Kerr modes with pair creation on a graph of five sites and five bonds

The a are boson annihilation operators, with no limit on the numbers n = a†a. Enclose the lowest eigenvalue E₀ of
  (a) H = −4a₁†a₁ − 4a₂†a₂ − 2a₃†a₃ − 4a₄†a₄ − 2a₅†a₅ + a₁†²a₁² + a₂†²a₂² + 3a₃†²a₃² + 2a₄†²a₄² + a₅†²a₅² − (12a₁ + 12a₂ + 4a₃ + 12a₄ + 8a₅ + 6a₁a₂ + 6a₁a₃ + 6a₂a₃ + 6a₃a₄ + a₄a₅ + h.c.)
  (b) H = 6a₁†a₁ − 8a₂†a₂ + 6a₃†a₃ + 6a₄†a₄ + 6a₅†a₅ + a₁†²a₁² + a₂†²a₂² + a₃†²a₃² + a₄†²a₄² + a₅†²a₅² − (12a₁ + 12a₂ + 2a₃ + 4a₄ + 12a₅ + 4a₁a₂ + 4a₁a₃ + 4a₂a₃ + 2a₃a₄ + 4a₄a₅ + h.c.)
  (c) H = 2a₁†a₁ + 2a₂†a₂ + 2a₃†a₃ − 4a₄†a₄ + 2a₅†a₅ + a₁†²a₁² + a₂†²a₂² + a₃†²a₃² + a₄†²a₄² + a₅†²a₅² − (2a₁ + 2a₂ + 2a₃ + 4a₄ + 6a₅ + a₁a₂ + 4a₁a₃ + 4a₂a₃ + 6a₃a₄ + 4a₄a₅ + h.c.)

Bounds are rounded outwards (lower ones down, upper ones up). Percentages come from the rounded numbers as printed.

(a) With |A|² = A†A, put each term that changes the n's into a square:
  6|a₁ − a₂†|² = 6 + 6a₁†a₁ + 6a₂†a₂ − (6a₁a₂ + h.c.)
  (1/2)|3a₁ − 4a₃†|² = 8 + (9/2)a₁†a₁ + 8a₃†a₃ − (6a₁a₃ + h.c.)
  (1/2)|3a₂ − 4a₃†|² = 8 + (9/2)a₂†a₂ + 8a₃†a₃ − (6a₂a₃ + h.c.)
  6|a₃ − a₄†|² = 6 + 6a₃†a₃ + 6a₄†a₄ − (6a₃a₄ + h.c.)
  |a₄ − a₅†|² = 1 + a₄†a₄ + a₅†a₅ − (a₄a₅ + h.c.)
  4|−3 + a₁|² = 36 + 4a₁†a₁ − (12a₁ + h.c.)
  4|−3 + a₂|² = 36 + 4a₂†a₂ − (12a₂ + h.c.)
  2|−2 + a₃|² = 8 + 2a₃†a₃ − (4a₃ + h.c.)
  6|−2 + a₄|² = 24 + 6a₄†a₄ − (12a₄ + h.c.)
  4|−2 + a₅|² = 16 + 4a₅†a₅ − (8a₅ + h.c.)
Since a†²a² = n(n − 1), what is left is −149 and a function of each whole number n:
  n₁(n₁ − 1) − (37/2)n₁ ≥ −95, at n₁ = 10
  n₂(n₂ − 1) − (37/2)n₂ ≥ −95, at n₂ = 10
  3n₃(n₃ − 1) − 26n₃ ≥ −70, at n₃ = 5
  2n₄(n₄ − 1) − 17n₄ ≥ −45, at n₄ = 5
  n₅(n₅ − 1) − 7n₅ ≥ −16, at n₅ = 4
The squares are nonnegative, so adding all this gives E₀ ≥ −470.

For an upper bound, take coherent states with α = (3, 3, 2, 2, 2), which replace each a and a† by its α. Then ⟨H⟩ = −4·9 − 4·9 − 2·4 − 4·4 − 2·4 + 81 + 81 + 3·16 + 2·16 + 16 − 24·3 − 24·3 − 8·2 − 24·2 − 16·2 − 12·9 − 12·6 − 12·6 − 12·4 − 2·4 = −394.

Hence −470 ≤ E₀ ≤ −394, a gap of 19% of the trial energy's depth below the vacuum (at 0).

(b) Take
  (2/3)|3a₁ − 2a₂†|² = 8/3 + 6a₁†a₁ + (8/3)a₂†a₂ − (4a₁a₂ + h.c.)
  4|a₁ − a₃†|² = 4 + 4a₁†a₁ + 4a₃†a₃ − (4a₁a₃ + h.c.)
  (1/3)|3a₂ − 4a₃†|² = 16/3 + 3a₂†a₂ + (16/3)a₃†a₃ − (4a₂a₃ + h.c.)
  2|a₃ − a₄†|² = 2 + 2a₃†a₃ + 2a₄†a₄ − (2a₃a₄ + h.c.)
  (1/3)|4a₄ − 3a₅†|² = 3 + (16/3)a₄†a₄ + 3a₅†a₅ − (4a₄a₅ + h.c.)
  6|−2 + a₁|² = 24 + 6a₁†a₁ − (12a₁ + h.c.)
  4|−3 + a₂|² = 36 + 4a₂†a₂ − (12a₂ + h.c.)
  |−2 + a₃|² = 4 + a₃†a₃ − (2a₃ + h.c.)
  (2/3)|−3 + 2a₄|² = 6 + (8/3)a₄†a₄ − (4a₄ + h.c.)
  (4/5)|−5 + 3a₅|² = 20 + (36/5)a₅†a₅ − (12a₅ + h.c.)
What is left is −107 and
  n₁(n₁ − 1) − 10n₁ ≥ −30, at n₁ = 5
  n₂(n₂ − 1) − (53/3)n₂ ≥ −87, at n₂ = 9
  n₃(n₃ − 1) − (19/3)n₃ ≥ −40/3, at n₃ = 4
  n₄(n₄ − 1) − 4n₄ ≥ −6, at n₄ = 2
  n₅(n₅ − 1) − (21/5)n₅ ≥ −33/5, at n₅ = 3
So E₀ ≥ −3749/15 ≥ −249.9334.

For an upper bound, take coherent states with α = (2, 3, 2, 1.5, 1.5). Then ⟨H⟩ = 6·4 − 8·9 + 6·4 + 6·2.25 + 6·2.25 + 16 + 81 + 16 + 5.0625 + 5.0625 − 24·2 − 24·3 − 4·2 − 8·1.5 − 24·1.5 − 8·6 − 8·4 − 8·6 − 4·3 − 8·2.25 = −207.875.

Hence −249.9334 ≤ E₀ ≤ −207.875, a gap of 20% of the trial energy's depth below the vacuum (at 0).

(c) Take
  |a₁ − a₂†|² = 1 + a₁†a₁ + a₂†a₂ − (a₁a₂ + h.c.)
  (2/3)|3a₁ − 2a₃†|² = 8/3 + 6a₁†a₁ + (8/3)a₃†a₃ − (4a₁a₃ + h.c.)
  (2/3)|3a₂ − 2a₃†|² = 8/3 + 6a₂†a₂ + (8/3)a₃†a₃ − (4a₂a₃ + h.c.)
  (3/10)|5a₃ − 4a₄†|² = 24/5 + (15/2)a₃†a₃ + (24/5)a₄†a₄ − (6a₃a₄ + h.c.)
  (1/5)|4a₄ − 5a₅†|² = 5 + (16/5)a₄†a₄ + 5a₅†a₅ − (4a₄a₅ + h.c.)
  |−2 + a₁|² = 4 + a₁†a₁ − (2a₁ + h.c.)
  |−2 + a₂|² = 4 + a₂†a₂ − (2a₂ + h.c.)
  |−2 + a₃|² = 4 + a₃†a₃ − (2a₃ + h.c.)
  (4/3)|−3 + a₄|² = 12 + (4/3)a₄†a₄ − (4a₄ + h.c.)
  3|−2 + a₅|² = 12 + 3a₅†a₅ − (6a₅ + h.c.)
What is left is −782/15 and
  n₁(n₁ − 1) − 6n₁ ≥ −12, at n₁ = 3
  n₂(n₂ − 1) − 6n₂ ≥ −12, at n₂ = 3
  n₃(n₃ − 1) − (71/6)n₃ ≥ −41, at n₃ = 6
  n₄(n₄ − 1) − (40/3)n₄ ≥ −154/3, at n₄ = 7
  n₅(n₅ − 1) − 6n₅ ≥ −12, at n₅ = 3
So E₀ ≥ −2707/15 ≥ −180.4667.

For an upper bound, take coherent states with α = (1.6, 1.6, 2.4, 2.6, 1.8). Then ⟨H⟩ = 2·2.56 + 2·2.56 + 2·5.76 − 4·6.76 + 2·3.24 + 6.5536 + 6.5536 + 33.1776 + 45.6976 + 10.4976 − 4·1.6 − 4·1.6 − 4·2.4 − 8·2.6 − 12·1.8 − 2·2.56 − 8·3.84 − 8·3.84 − 12·6.24 − 8·4.68 = −140.

Hence −180.4667 ≤ E₀ ≤ −140, a gap of 29% of the trial energy's depth below the vacuum (at 0).